Free energy of the four-state Potts model with couplings of both signs on the stacked dice lattice with two types of bond

The infinite stacked dice lattice has sites A, B and C in each cell (x,y,z). With a bare letter meaning cell 0, the bonds of type 1 are the translates of A–B, A–B(−1,0,0), A–B(0,−1,0), B–C, B–C(−1,0,0) and B–C(0,−1,0); those of type 2 are the translates of A–A(0,0,1), B–B(0,0,1) and C–C(0,0,1). Each site has one of the colours a, b, c, d, and δᵢⱼ is 1 for equal colours and 0 otherwise. The Boltzmann weight has a factor (8/7)^δᵢⱼ for each bond of type 1 and (1/5)^δᵢⱼ for each bond of type 2. Z sums these weights on a box of N sites with free boundaries. Bound p = lim (ln Z)/N, which is −βf per site.

Bounds are rounded outwards (lower ones down, upper ones up). Gaps and percentages come from the printed numbers.

The best product state found is uniform. By Gibbs–Bogoliubov, p is at least any state's entropy plus its mean log weight, here ln 4 + (1/2) ln(8/7) + (1/4) ln(1/5), so p ≥ 1.0507.

Order the sites by z, then y, then x, then letter, and write the weight as a product of one factor W per site, which depends on that site and on a few earlier ones, its shield. Summing over the last site turns its W into a number R(shield), and so on backwards, so each site multiplies Z by between min R and max R. Moving a positive factor from some sites in one W to their translates in another leaves p unchanged, and can make R more even. Each site is numbered 0, and its shield 1, 2, … is the first k of its list, but always includes those before the semicolon, with which it interacts.
A: B(−1,0,0), B(0,−1,0), A(0,0,−1); B(0,0,−1), C(−1,0,0), C(0,−1,0), C(0,0,−1), A(0,1,−1)
B: A, C(−1,0,0), C(0,−1,0), B(0,0,−1); C(0,0,−1), A(0,1,−1), A(1,0,−1), B(1,−1,0)
C: B, C(0,0,−1); B(0,1,−1), B(1,0,−1), C(1,−1,0), A(1,1,−1), A(0,1,−1), A(1,0,−1)
Shield states are listed up to permuting the colours.

With nothing moved, only the sites that interact with site 0 matter.
A: W = (8/7)^(δ₀₁ + δ₀₂) · (1/5)^δ₀₃, so R(aaa) = 64/245 + 3 = 799/245, R(aab) = 64/49 + 1/5 + 2 = 859/245, R(aba) = R(abb) = 8/35 + 8/7 + 2 = 118/35, R(abc) = 2×8/7 + 1/5 + 1 = 122/35.
B: W = (8/7)^(δ₀₁ + δ₀₂ + δ₀₃) · (1/5)^δ₀₄, so R(aaaa) = 0.299 + 3 = 3.299, R(aaab) = 1.493 + 0.200 + 2 = 3.693, R(aaba) = R(abaa) = R(abbb) = 3.404, R(aabb) = R(abab) = R(abba) = 3.535, R(aabc) = R(abac) = R(abbc) = 3.649, R(abca) = R(abcb) = R(abcc) = 3.514, R(abcd) = 3.629.
C: W = (8/7)^δ₀₁ · (1/5)^δ₀₂, so R(aa) = 8/35 + 3 = 113/35, R(ab) = 8/7 + 1/5 + 2 = 117/35.
Hence, rounding outwards, 799/245 × 3.298 × 113/35 ≤ e^(3p) ≤ 859/245 × 3.693 × 117/35, and 1.182 ≤ p ≤ 1.256.

At k = 3, move factors from 3,4 of B to 0,3 of C.
A: W = (8/7)^(δ₀₁ + δ₀₂) · (1/5)^δ₀₃, so R(aaa) = 64/245 + 3 = 799/245, R(aab) = 64/49 + 1/5 + 2 = 859/245, R(aba) = R(abb) = 8/35 + 8/7 + 2 = 118/35, R(abc) = 2×8/7 + 1/5 + 1 = 122/35.
B: W = (8/7)^(δ₀₁ + δ₀₂ + δ₀₃) · (1/5)^δ₀₄ · (20/19)^δ₃₄, so R(aaaa) = 3.472, R(aaab) = 3.693, R(aaba) = 0.261 + 1.143 + 2 = 3.404, R(aabb) = 1.3749 + 0.2406 + 2×1.0526 ≈ 3.721, R(aabc) = R(abac) = R(abbc) = 3.649, R(abaa) = R(abbb) = 3.583, R(abab) = R(abba) = 3.535, R(abca) = R(abcb) = 3.514, R(abcc) = 3.699, R(abcd) = 3.629.
C: W = (8/7)^δ₀₁ · (1/5)^δ₀₂ · (19/20)^δ₀₃, so R(aaa) = 38/175 + 3 = 563/175, R(aab) = 8/35 + 19/20 + 2 = 89/28, R(aba) = 38/35 + 1/5 + 2 = 23/7, R(abb) = 8/7 + 19/100 + 2 = 2333/700, R(abc) = 8/7 + 1/5 + 19/20 + 1 = 461/140.
Hence, rounding outwards, 799/245 × 3.404 × 89/28 ≤ e^(3p) ≤ 859/245 × 3.721 × 2333/700, and 1.187 ≤ p ≤ 1.258.

At k = 4, move factors from 1,4 of B to 0,4 of A; 2,4 of B to 0,4 of C; 3,4 of B to 0,3 of C; 2,4 of C to 2,0 of B and 2,3 of C to 3,0 of B.
A: W = (8/7)^(δ₀₁ + δ₀₂) · (1/5)^δ₀₃ · (27/28)^δ₀₄, so R(aaaa) = 3.252, R(aaab) = 0.2612 + 0.9643 + 2 ≈ 3.226, R(aaba) = 3.459, R(aabb) = 1.306 + 0.193 + 2 = 3.499, R(aabc) = 3.470, R(abaa) = R(abbb) = 3.363, R(abab) = R(abba) = 3.331, R(abac) = R(abbc) = 3.336, R(abca) = R(abcb) = 3.445, R(abcc) = 3.479, R(abcd) = 3.450.
B: W = (8/7)^(δ₀₁ + δ₀₂ + δ₀₃) · (1/5)^δ₀₄ · (28/27)^δ₁₄ · (26/25)^(δ₂₄ + δ₃₄) · (89/88)^(δ₀₂ + δ₀₃), so R(aaaa) = 3.707, R(aaab) = 1.527 + 0.200 + 2 = 3.727, R(aaba) = R(abaa) = 3.689, R(aabb) = R(abab) = 3.694, R(aabc) = R(abac) = 3.677, R(abba) = 3.697, R(abbb) = 3.688, R(abbc) = 3.679, R(abca) = 3.671, R(abcb) = R(abcc) = 3.671, R(abcd) = 1.143 + 2×1.156 + 0.200 = 3.655.
C: W = (8/7)^δ₀₁ · (1/5)^δ₀₂ · (25/26)^(δ₀₃ + δ₀₄) · (88/89)^(δ₂₃ + δ₂₄), so R(aaaa) = 0.2066 + 3×0.9777 ≈ 3.140, R(aaab) = R(aaba) = 3.146, R(aabb) = 3.153, R(aabc) = 3.152, R(abaa) = 3.257, R(abab) = R(abba) = 3.254, R(abac) = R(abca) = 3.260, R(abbb) = 3.253, R(abbc) = R(abcb) = 3.260, R(abcc) = 1.14286 + 0.20000 + 0.92456 + 1 ≈ 3.267, R(abcd) = 3.266.
Hence, rounding outwards, 3.225 × 3.654 × 3.139 ≤ e^(3p) ≤ 3.499 × 3.727 × 3.268, and 1.203 ≤ p ≤ 1.251.

Next, arbitrary moved factors are optimized for each side separately, the lower one by a local search. The upper bound is then the Markov entropy decomposition, which replaces the entropy per site by that of a site given its shield. Gaps are relative to Δ = p − 1.0507, the gain over uniformly random states, which is 0.183 at the midpoint of the best bounds.
k | shield states | p ≥ | p ≤ | gap/Δ | time
2 | 22 | 1.182 | 1.256 | 40% | 0.09 s
3 | 25 | 1.190 | 1.253 | 34% | 0.09 s
4 | 45 | 1.206 | 1.249 | 23% | 0.1 s
5 | 153 | 1.215 | 1.244 | 16% | 0.2 s
6 | 561 | 1.223 | 1.240 | 9.3% | 0.4 s
7 | 2,145 | 1.2316 | 1.2368 | 2.8% | 1 s
8 | 8,385 | 1.2319 | 1.2355 | 2.0% | 6 s

Adding C(0,0,−1) for A, A(1,0,−1) for B and A(0,1,−1) for C at k = 7 divides the gap by 3.3, while adding B(0,1,−1) for C at k = 3 removes 15% of it. The Bethe approximation, 1.2333, is not excluded by the bounds. At k = 6, the upper bound is 1.256 with nothing moved, no better with one-site factors and 1.240 with pairs, as with all factors.

The local distribution that attains the k = 8 upper bound has, uncertified, ⟨δᵢⱼ⟩ = 0.293 on type 1 and ⟨δᵢⱼ⟩ = 0.061 on type 2, against 0.250 and 0.250 in the product state. With the weight (1/5)^(δᵢⱼ) changed to w^(δᵢⱼ), the bounds on p are these.
w | product state ≥ | k = 6 ≥ | k = 6 ≤
1/15 | 0.886 | 1.178 | 1.199
1/8 | 0.952 | 1.198 | 1.217
1/6 | 1.005 | 1.212 | 1.230
1/5 | 1.050 | 1.223 | 1.240
1/4 | 1.106 | 1.239 | 1.255
1/3 | 1.178 | 1.266 | 1.279
1/2 | 1.279 | 1.3172 | 1.3265